Weighted cluster bounds for the pair-hopping model on a chain with four-rings and four sites per cell at n = 3/8

Spin-½ electrons move on an infinite one-dimensional lattice with sites A, B, C and D in each cell. Each cell's bonds, with the far end's cell offset in brackets, are of three types:
  α: A–B, A–C, B–D, C–D
  β: A–A(1), D–D(1)
  γ: B–C(1)
Coordination numbers are 4 for A and D, and 3 for B and C.

  H = Σ_bonds [−t T_ij − W P_ij],

with T_ij = Σ_σ (c†_iσ c_jσ + h.c.), n_i = n_i↑ + n_i↓ and P_ij = c†_i↑ c†_i↓ c_j↓ c_j↑ + h.c. Here t = 1 and W = 1. There are n = 3/8 electrons per site, or 3/2 per cell, and e is the ground-state energy per site. How well do clusters of 2 to 8 sites bound e from below?

Bounds are rounded outwards (lower ones down, upper ones up), and levels are rounded down unless marked “about”; a tiny safety margin can shift even round values. Unless stated otherwise, gaps and percentages come from the printed numbers.

Single bonds. Sharing each site's terms equally among its bonds writes H − μ Σ n_i, with μ = −4.5, as a sum of two-site operators h.
  α, 4 per cell (1 = A, 2 = B): h = −T_12 − P_12 + 1.125 n_1 + 1.5 n_2. With N = 0 to 4 electrons the lowest levels are 0, 1.3125 − 0.0625√265 ≥ 0.2950, 0.0389, 3.9375 − 0.0625√265 ≥ 2.9200 and 5.25.
  β, 2 per cell (1 = A, 2 = A): h = −T_12 − P_12 + 1.125(n_1 + n_2). The levels are 0, 0.125, 1.75 − 0.5√17 ≥ −0.3116, 2.375 and 4.5.
  γ, 1 per cell (1 = B, 2 = C): h = −T_12 − P_12 + 1.5(n_1 + n_2). The levels are 0, 0.5, 2.5 − 0.5√17 ≥ 0.4384, 3.5 and 6.
A cell has ⟨Σ n_i⟩ = 1.5, so e ≥ [4 × (0) + 2 × (−0.3116) + 0 − 4.5 × 1.5]/4 = −1.8433.

Upper bounds come from trial states. Uncorrelated sites, filled at random, have energy 0. A BCS state (on-site pair amplitudes up to 0.21) gives e ≤ −1.1195. Matrix-product states of bond dimension 16, 40 and 100 give e ≤ −1.1107, −1.1433 and −1.1500. A gap is the distance from a lower bound to −1.1500, relative to the energy 1.1500 gained over the uncorrelated sites.

Anderson's clusters. Averaging a ground state over the lattice's symmetries keeps its energy and gives equivalent terms equal means. The equivalent sites are A ~ D and B ~ C. So if a cluster operator h has the same total coefficient, for each type of term, as one cell of H − μ Σ n_i, then 4e − 1.5μ = ⟨h⟩, which is at least the lowest level λ of h over all sectors of particle number and Sᶻ. Each bound has its own best μ, and a cluster's means refer to a mixture of the lowest states of h with the right density. Several clusters (I, II, …) may share h, and then their λ add. In equal sharing, each of them counts once for every symmetric copy that it has per cell. The table gives the lower bound on e when each total is shared equally, and when the shares are optimized. Sites are named by position, so B1 is site B of cell 1.
row | sites | shape | bonds | largest sector | equal weights | optimized | gap | seconds
(a) | A0 B0 C1; A0 B0 A1 | path; path | 1α 1γ; 1α 1β | 9 | −1.9043 | −1.6175 | 41% | <0.1
(b) | A0 B0 A1 C1 | 4-ring | 2α 1β 1γ | 36 | −1.5734 | −1.5734 | 37% | <0.1
(c) | A0 B0 D0 A1 C1 | 4-ring, one dangling site | 3α 1β 1γ | 100 | −1.7651 | −1.5304 | 33% | 0.1
(d) | A0 B0 D0 A1 C1 D1 | two 4-rings | 4α 2β 1γ | 400 | −1.4353 | −1.4353 | 25% | 0.1
(e) | A0 B0 C0 D0 A1 C1 D1 | three 4-rings | 6α 2β 1γ | 1225 | −1.4049 | −1.3768 | 20% | 0.9
(f) | A0 B0 C0 D0 A1 B1 C1 D1 | four 4-rings | 8α 2β 1γ | 4900 | −1.3832 | −1.3385 | 16% | 4
With equal weights (c) loses to some smaller cluster. Optimized, (e) with 7 sites beats every equal-weight row.

Number the sites as listed, from 1. Row (a) has bonds α 12, γ 23 in I and α 12, β 13 in II. Its optimized weights, at μ = −4.31, round to
  h on I = −0.42 T_12 − T_23 − 0.14 P_12 − P_23 + 0.28 n_1 + 1.81 n_2 + 1.21 n_3.
  h on II = −3.58 T_12 − 2 T_13 − 3.86 P_12 − 2 P_13 + 6.1 n_1 + 2.24 n_3 + 5.6 n_2.
With 0, 1, 2, … electrons the lowest levels are about 0.000, 0.07, −0.013, 0.48, 0.88, 4.00, 6.60 on I; 0.000, 0.76, 0.003, 3.48, 6.23, 18.15, 27.88 on II. The proved minima give e ≥ [−0.0133 − 0.0001 − 4.31 × 1.5]/4 = −1.6196. A separate certificate, not shown, has less rounded coefficients, and its own minima over all particle numbers give −1.6175.

Row (c) has bonds α 12 23 45, β 14, γ 25. Its optimized weights, at μ = −4.08, round to
  h = −2.19 T_12 − 0.78 T_23 − 1.03 T_45 − 2 T_14 − T_25 − 3.69 P_12 + 0.66 P_23 − 0.97 P_45 − 2 P_14 − P_25 + 4.72 n_1 + 0.18 n_3 + 3.26 n_4 + 5.63 n_2 + 2.53 n_5.
The levels are about 0.000, −0.003, −0.002, 0.19, 0.37, 3.37, 5.57, 10.63, 14.49, 24.62, 32.64. The proved minimum gives e ≥ [−0.0027 − 4.08 × 1.5]/4 ≥ −1.5307. A separate certificate with less rounded coefficients gives −1.5304.

Row (f) has bonds α 12 13 24 34 56 57 68 78, β 15 48, γ 27. In its certificate, at μ = −2.76, h is the sum over rows of the coefficient times the average of the operators.
operators | equal share | mean at equal shares (uncertified) | optimized coefficient, rounded
T_ij on α bonds, total −4:
  T_12, T_24, T_57, T_78 | 1/2 | 0.58 | −2.56
  T_13, T_34, T_56, T_68 | 1/2 | 0.28 | −1.44
P_ij on α bonds, total −4:
  P_12, P_24, P_57, P_78 | 1/2 | 0.16 | −3.6
  P_13, P_34, P_56, P_68 | 1/2 | 0.08 | −0.4
n_i on B and C, total 5.52:
  n_2, n_7 | 1/2 | 0.41 | 4.95
  n_3, n_6 | 1/2 | 0.09 | 0.57
The terms that leave no choice add −2(T_15 + T_48)/2 − T_27 − 2(P_15 + P_48)/2 − P_27 + 5.52(n_1 + n_4 + n_5 + n_8)/4.
The levels are about 0.00, −0.42, −1.212, −1.05, −1.215, −1.01, −0.85, −0.38, 0.03, 2.11, 3.10, 5.98, 7.79, 10.99, 13.37, 18.08, 22.08. The proved minimum gives e ≥ [−1.2152 − 2.76 × 1.5]/4 = −1.3388. A separate certificate with less rounded coefficients gives −1.3385. Equal weights let ⟨n_2⟩ exceed ⟨n_3⟩ by 0.32, and the optimum brings both to about 0.20.

Reweighting (f) gains 0.0447, or 19% of its gap at equal weights. By the unrounded bounds of separate runs, reweighting only n_i gives 92% of that gain, only T_ij gives 60% and only P_ij gives 34%. Reweighting all but n_i gives 76%, all but T_ij gives 95% and all but P_ij gives 92%.

The gap 0.1885 of (f) splits among the terms of H by the difference of their uncertified means:
term | coefficient per site | mean in the bound | in the best trial state | part of the gap
T_ij on α bonds | −1 | 0.4545 | 0.5301 | −0.0756
T_ij on β bonds | −0.5 | 1.0338 | 0.5069 | 0.2635
T_ij on γ bonds | −0.25 | 0.3526 | 0.4729 | −0.0301
P_ij on α bonds | −1 | 0.1191 | 0.1443 | −0.0252
P_ij on β bonds | −0.5 | 0.2815 | 0.1492 | 0.0662
P_ij on γ bonds | −0.25 | 0.0764 | 0.1176 | −0.0103

Result: −1.3385 ≤ e ≤ −1.1500, a gap of 16%. The lower bound comes from the separate certificate for row (f). The best mean-field energy found, −1.1195, is too high by 0.0305 to 0.2190.